Seven quantum particles joined as a network of 13 bonds: bounds from springs

Seven distinguishable particles of mass 1 move in the one-dimensional continuum at zero total momentum. They are bonded along 12, 13, 14, 15, 16, 23, 24, 25, 34, 35, 46, 57, 67, and H = Σpᵢ²/2mᵢ + Σ_bonds v(r), with ħ = 1. Bound the ground-state energy E for v = ln r and v = r^(3/2).

Bounds are rounded outwards (lower ones down, upper ones up), and the constants in their formulas in the safe direction. Percentages come from the printed numbers.

If the kinetic energy is at least Σap², with each p conjugate to its bond, then E is at least the sum of the lowest levels e(a) of ap² + v. The naive split divides each particle's 1/2m equally among its bonds. Any springs kr²/2 on the bonds give a split that wastes nothing: if their ground state has ⟨r²⟩ = (1/2)D on a bond, then a = kD²/2 and p = Σₗ⟨rₗ·r⟩pₗ/⟨r²⟩ (optimized Hall–Post). In the tables D, a and e are rounded down in turn, and sums count each bond of a row. For k = 1 the normal modes' z = ω² solve (z − 5)(z⁵ − 21z⁴ + 169z³ − 645z² + 1153z − 763) = 0, and are 1.66, 2.79, 4.67, 5, 5.70, 6.18, so Σω = ΣD ≈ 12.23.
bonds | naive a | D | a
12, 13 | 1/10 + 1/8 = 9/40 | 0.865221 | 0.374303
14 | 1/10 + 1/8 = 9/40 | 0.863016 | 0.372398
15 | 1/10 + 1/8 = 9/40 | 0.883497 | 0.390283
16 | 1/10 + 1/6 = 4/15 | 0.962669 | 0.463365
23 | 1/8 + 1/8 = 1/4 | 0.894427 | 0.399999
24, 34 | 1/8 + 1/8 = 1/4 | 0.913948 | 0.417650
25, 35 | 1/8 + 1/8 = 1/4 | 0.918930 | 0.422216
46 | 1/8 + 1/6 = 7/24 | 0.995897 | 0.495905
57 | 1/8 + 1/4 = 3/8 | 1.105513 | 0.611079
67 | 1/6 + 1/4 = 5/12 | 1.128657 | 0.636933

For v = ln r, scaling gives e(a) ≥ −0.529838 + (ln a)/2. The best springs obey k ∝ 1/D, solved by iteration (0.06 s) and rounded.
bond | naive e | e at k = 1 | tuned k | D | a | e
12 (×2) | −1.2757 | −1.0212 | 1 | 0.88051 | 0.38764 | −1.0037
14 | −1.2757 | −1.0238 | 0.99 | 0.88885 | 0.39107 | −0.9993
15 | −1.2757 | −1.0003 | 0.96 | 0.91926 | 0.40561 | −0.9811
16 | −1.1908 | −0.9145 | 0.84 | 1.05302 | 0.46571 | −0.9120
23 | −1.2230 | −0.9880 | 0.96 | 0.91573 | 0.40250 | −0.9849
24 (×2) | −1.2230 | −0.9664 | 0.93 | 0.94560 | 0.41578 | −0.9687
25 (×2) | −1.2230 | −0.9610 | 0.92 | 0.95811 | 0.42226 | −0.9610
46 | −1.1460 | −0.8806 | 0.8 | 1.09672 | 0.48111 | −0.8957
57 | −1.0203 | −0.7762 | 0.67 | 1.31400 | 0.57840 | −0.8036
67 | −0.9676 | −0.7554 | 0.65 | 1.36008 | 0.60119 | −0.7843
Summing over bonds gives E ≥ −15.5425 (naive), −12.2360 (k = 1) and −12.2277 (tuned k). Parabolas α + 5.16 kr²/2 that touch v lie above it, so envelope theory gives Σα + (1/2)Σω ≤ −16.3499 + 5.7254 × √5.16, and E ≤ −3.3442. A Gaussian with variances sD has ⟨H⟩ ≤ 1.4314/s + 6.5 ln s − 8.2660, so E ≤ −11.6014 at s = 0.22. Write it as exp(−ρ²/4s). Any function of this hyperradius ρ sees at most −0.95427∇² + 13 ln ρ − 18.769 in 6 dimensions, the operator that reproduces those terms, so E ≤ −11.7685.
Thus −12.2277 ≤ E ≤ −11.7685. Relative to ⟨T⟩ = 6.5, the three splits fall short by 58%, 7.2% and 7.1%, and the envelope misses by 130%. Tuning the springs closes 2% of the gap left at k = 1.

For v = r^(3/2), scaling gives e(a) ≥ 1.00118 a^(3/7). The best springs obey k ∝ 1/D^(1/4), solved by iteration (0.06 s) and rounded.
bond | naive e | e at k = 1 | tuned k | D | a | e
12 (×2) | 0.5282 | 0.657064 | 1 | 0.868255 | 0.376933 | 0.659038
14 | 0.5282 | 0.655629 | 1 | 0.867237 | 0.376050 | 0.658376
15 | 0.5282 | 0.668943 | 0.99 | 0.891014 | 0.392983 | 0.670922
16 | 0.5681 | 0.720006 | 0.97 | 0.977943 | 0.463840 | 0.720322
23 | 0.5526 | 0.676030 | 0.99 | 0.898933 | 0.399999 | 0.676030
24 (×2) | 0.5526 | 0.688657 | 0.99 | 0.919143 | 0.418187 | 0.689036
25 (×2) | 0.5526 | 0.691874 | 0.98 | 0.927484 | 0.421511 | 0.691378
46 | 0.5904 | 0.741256 | 0.96 | 1.013093 | 0.492651 | 0.739168
57 | 0.6575 | 0.810661 | 0.93 | 1.140403 | 0.604741 | 0.807047
67 | 0.6879 | 0.825186 | 0.93 | 1.165523 | 0.631676 | 0.822261
Summing over bonds gives E ≥ 7.3797 (naive), 9.172901 (k = 1) and 9.173030 (tuned k). Parabolas α + 2.02 kr²/2 that touch v lie above it, so envelope theory gives Σα + (1/2)Σω ≤ 1.4291 + 6.0397 × √2.02, and E ≤ 10.0132. A Gaussian with variances sD has ⟨H⟩ ≤ 1.50991/s + 10.7713 s^(3/4), so E ≤ 9.1864 at s = 0.384. Functions of its hyperradius see at most −1.00661∇² + 2.89608 ρ^(3/2) in 6 dimensions, so E ≤ 9.1820.
Thus 9.173030 ≤ E ≤ 9.1820. Relative to the best upper bound, the three splits fall short by 20%, 0.099% and 0.098%, and the envelope misses by 9.1%. Tuning the springs closes 1% of the gap left at k = 1.